Two bosons and an impurity in a one-dimensional trap

Two identical bosons A of mass 2 and an atom B of mass 1 move on a continuous line, each in a harmonic trap with ħ = ω = 1. Pairs repel by gδ(x − x′), with g(AA) = 10 and g(AB) = 1. E is the second level of even parity of the internal motion, without the centre of mass's ½.

Bounds are rounded outwards (lower ones down, upper ones up). Gaps come from the printed numbers.

In mass-scaled coordinates this is a plane oscillator, where a pair of reduced mass μ makes a δ line of strength γ = g√μ: 10√1 = 10.000 for AA and 1√(2/3) = 0.81650 for AB. Each ordering fills a wedge of angle φ, with cos²φ = 1 × (2/3)/2² = 1/6 (65.91°) for AAB and cos²φ = (2/3) × (2/3)/1² = 4/9 (48.19°) for ABA. Free levels are 1, 3, 3, 5, 5, 5, 7, 7, …, and hard cores on all three pairs give 1 + 180°/48.19° in ABA, so 3 ≤ E ≤ 4.736.

In the free states with (2, 0) and (0, 2) quanta along and across AA, √π V = 10.000 × [[1, 0], [0, 1/2]] + 2 × 0.81650 × [[3/8, 5/24], [5/24, 17/24]] ≈ [[10.612, 0.340], [0.340, 6.157]], with eigenvalues 6.131 and 10.638, so first order estimates 3 + 6.131/√π = 6.459, beyond even the hard-core value.

Weinstein weakens each line by letting it act on only n Hermite modes. With G their free resolvent, each negative eigenvalue of 1/γ + G(ε) is a level lifted above ε. Take ε = 3.26 and the mode exp(−x²/2), which leaves 2.76 for the motion across. On one line G = Γ(−1.13)/2Γ(−0.63) = −0.9761. Between lines √π G = Σⱼ C(2j, j) 4⁻ʲ cos²ʲφ/(2j + 1 − ε):
AA and AB: −1/2.26 − (1/12)/0.26 + (1/96)/1.74 + (5/3456)/3.74 + 0.000211/5.74 + …, so the whole series gives G = −0.4269
AB and the other AB: −1/2.26 − (2/9)/0.26 + (2/27)/1.74 + (20/729)/3.74 + (70/6561)/5.74 + …, so G = −0.7022.
On AA and the normalized sum of the AB modes (whose coupling to AA gains √2), 1/γ + G = [[0.1000 − 0.9761, −0.6037], [−0.6037, 1.2247 − 0.9761 − 0.7022]], with eigenvalues −1.30 and −0.025. Of three free levels under 3.26, one can stay, so E ≥ 3.26. At 3.31, [[−0.691, −0.555], [−0.555, −0.184]] lifts one of three, too few.

Rayleigh–Ritz with polynomials in each wedge's polar coordinates gives upper bounds. Gaps are relative to the shift from 3, about 0.953.
n | trial functions | lower | upper | gap | time
1 | hard cores | 3.26 | 4.74 | 155% | 80 ms
2 | 15 | 3.952 | 4.051 | 10% | 90 ms
4 | 45 | 3.953367 | 3.953416 | 0.0051% | 0.10 s
8 | 91 | 3.9533830 | 3.9533911 | 0.00085% | 0.14 s
16 | 191 | 3.9533881 | 3.9533911 | 0.00031% | 0.27 s
32 | 305 | 3.9533900 | 3.9533911 | 0.00012% | 0.60 s
So 3.9533900 ≤ E ≤ 3.9533911. Eight modes give 3.278 without AA (whose trial ⟨V⟩ is 0.094) and 3.838 without AB (whose trial ⟨V⟩ is 0.079).

The same methods enclose the other low levels of this symmetry.
level | free | bounds (lower at n = 8) | all cores hard
lowest | 1 | [2.5117, 2.5130] | 1 + 180°/65.91° ≈ 3.731 in AAB
third | 3 | [4.4076, 4.4112] | 3 + 180°/65.91° ≈ 5.731 in AAB
fourth | 5 | [5.886724, 5.886726] | 1 + 360°/65.91° ≈ 6.462 in AAB
fifth | 5 | [5.969962, 5.969989] | 3 + 180°/48.19° ≈ 6.735 in ABA
sixth | 5 | [6.3300, 6.3371] | 5 + 180°/65.91° ≈ 7.731 in AAB

Scaling all couplings:
g(AA), g(AB) | lower at n = 16 | upper
1, 0.1 | 3.312545 | 3.312559
5, 0.5 | 3.8154006 | 3.8154032
20, 2 | 4.073247 | 4.073260
100, 10 | 4.4605098 | 4.4605132